Ground-state conditions on ⟨Z⟩ for the mixed-field Ising antiferromagnet on a 1/4-depleted honeycomb lattice, J = (0.8, 1, 0.3), g = 0.3, h = 1.5

Spins 1/2 with Pauli matrices X, Y, Z sit on an infinite honeycomb lattice with 1/4 of its sites removed. Its 2D cell has six sites (A1, A2, B1 to B4), and B4(−1,0) is B4 shifted by (−1,0) cells. Each cell's seven bonds form three symmetry classes:
class 1, J₁ = 0.8: A1–A2 (making dimers)
class 2, J₂ = 1: B1–B2, B3–B4(−1,0) (making dimers)
class 3, J₃ = 0.3: A1–B1, A1–B4, A2–B2(−1,1), A2–B3 (making three-site paths)
H = Σ J ZᵢZⱼ − h Σ Xᵢ − g Σ Zᵢ counts each bond once, with g = 0.3 and h = 1.5. Bound m(B), the mean of ⟨Z⟩ over the B sites, from both sides, for every periodic state that has the least energy per site, e.

Bounds and ranges are rounded outwards (lower ends down, upper ends up). Widths and percentages come from the printed numbers.

Let z₁, z₂, z₃ be the means of ⟨ZZ⟩ over each class, x(A), x(B) those of ⟨X⟩ over each letter's sites and m(A), m(B) those of ⟨Z⟩ over each letter's sites. Then e = (2/15)z₁ + (1/3)z₂ + 0.2 z₃ − 0.5 x(A) − x(B) − 0.1 m(A) − 0.2 m(B). A ground state is stationary, ⟨[H, O]⟩ = 0 for any local O. It is also stable, ⟨P†[H, P]⟩ ≥ 0, as no local operator P can lower its energy (Bratteli–Kishimoto–Robinson). Both conditions are linear in the state, so they survive averaging over symmetries.

Call B1 site 0 and its neighbours B2, A1 sites 1 to 2. Then
  [H, Z₀]/2i = 1.5 Y₀
  [H, Y₀]/2i = 0.3 X₀ − 1.5 Z₀ − X₀Z₁ − 0.3 X₀Z₂
For P = aZ₀ + ibY₀, stability reads a²(1.5 x(B)) + 2ab(1.5) + b²(0.3 m(B) + 1.5 x(B) − z₂ − 0.3 z₃) ≥ 0 for all real a and b. In particular a = ±b gives 3x(B) + 0.3 m(B) − z₂ − 0.3 z₃ + 3 ≥ 0 and 3x(B) + 0.3 m(B) − z₂ − 0.3 z₃ − 3 ≥ 0.
Stationarity of Y₀Z₁, with equivalent strings merged, is
  −x(B) + 0.3 ⟨X₀Z₁⟩ + 1.5 ⟨Y₀Y₁⟩ − 1.5 z₂ − 0.3 ⟨X₀Z₁Z₂⟩ = 0.

Any state bounds e from above. These repeat a unit along the given cell vectors, perhaps with commuting or disjoint gates on top, so that interval arithmetic can evaluate them on the infinite lattice.
optimized unit | repeated by | e ≤
six unentangled spins | (1,0) (0,1) | −1.5158
six spins with 7 commuting gates exp(−iθSᶻSᶻ), one a bond, in local axes | (1,0) (0,1) | −1.5937
one 12-site cluster | (2,−1) (0,1) | −1.5918
one 12-site cluster joined by three 4-site gates | (1,0) (1,−2) | −1.5956

The matrix ⟨P†Q⟩ over any list of operators is positive semidefinite in every state. A ground state averaged over symmetries keeps its energy, so entries can be equated under translations and 4 point operations, and many vanish or coincide by spin symmetries and time reversal. Optimizing over the remaining entries, or moments, is a semidefinite program, whose dual certificate is verified in interval arithmetic. Lists are centred on A1 and B1, with 1 included, and reach is the sum of an operator's sites' distances from the centre, in bonds. This positivity uses X, Y, Z to reach 3 (36+33); H's own bond strings to reach 5 (11+10); other Pauli strings on bonds to reach 1 (24+16); products of spins two steps apart to reach 2 (63+36). Stability uses X, Y, Z to reach 2 (24+18); bond strings to reach 1 (27+18). The equations come from those short products O of two listed operators whose commutator needs no new moment. Each row minimizes and maximizes m(B), and also e where no trial energy is assumed.
row | constraints | moments | equations | m(B) | width, of the possible 2 | e | seconds for m(B)
1 | positivity, and e at most the unentangled state's | 1227 | 0 | −0.195 to 0.375 | 29% | ≥ −1.5960 | 3
2 | positivity, and e at most the best trial state's | 1227 | 0 | 0.070 to 0.107 | 1.9% | ≥ −1.5960 | 3
3 | positivity and stationarity, with no trial state | 1227 | 89 | −0.459 to 0.299 | 38% | −1.5960 to 1.6614 | 2
4 | row 3, and stability for P on one site | 1227 | 89 | 0.072 to 0.100 | 1.4% | −1.5960 to −1.5215 | 3
5 | row 3, and stability for sums of one-site operators | 1263 | 107 | 0.087 to 0.089 | 0.10% | −1.5960 to −1.5912 | 3
6 | row 5, with bond strings in those sums | 1408 | 189 | 0.088 to 0.089 | 0.050% | −1.5960 to −1.5957 | 6
7 | row 6 without stationarity | 1408 | 0 | 0.088 to 0.089 | 0.050% | −1.5960 to −1.5957 | 6
8 | row 6, and e at most the best trial state's | 1408 | 189 | 0.088 to 0.089 | 0.050% | ≥ −1.5960 | 5
9 | row 8 with longer lists | 3256 | 512 | 0.088 to 0.089 | 0.050% | ≥ −1.5959 | 55

Row 9 takes H's own bond strings to reach 7 (17+16); other Pauli strings on bonds to reach 3 (56+40); three-spin products to reach 2 (81+27) for positivity and X, Y, Z to reach 3 (36+33) for stability. The trial energy alone (row 2) leaves a window of 0.037, stability and stationarity alone (row 6) leave 0.001, and together (row 8) they leave 0.001.

The rows' certificates aren't printed. Row 9 gives the best lower bound on e, and row 6 the best upper one. So −1.5959 ≤ e ≤ −1.5957. Diagonalizing 12 sites with periods (2,−1) (0,1) gives an uncertified −1.5959.
The result is 0.088 ≤ m(B) ≤ 0.089, from row 6. The unentangled state has 0.107, which is ruled out, and the best trial state has 0.088. Row 8 also bounds other symmetry-averaged means:
mean | proved range
z₁ | −0.249 to −0.246
z₂ | −0.303 to −0.301
z₃ | −0.101 to −0.097
ZZ on A1–B2 (2 steps apart) | 0.054 to 0.060
ZZ on A1–B3 (2 steps apart) | 0.047 to 0.052
ZZ on A1–A2(1,0) (3 steps apart) | −0.015 to 0.009

At other fields, row 6 needs no trial state to give:
h | m(B) | e | width of e's range, relative to its lower end
0.5 | 0.036 to 0.071 | −0.7753 to −0.7169 | 7.5%
1 | 0.088 to 0.091 | −1.1373 to −1.1353 | 0.18%
2 | 0.080 to 0.081 | −2.0743 to −2.0742 | 0.0048%
2.5 | 0.072 to 0.073 | −2.5608 to −2.5606 | 0.0078%
3.5 | 0.059 to 0.060 | −3.5446 to −3.5445 | 0.0028%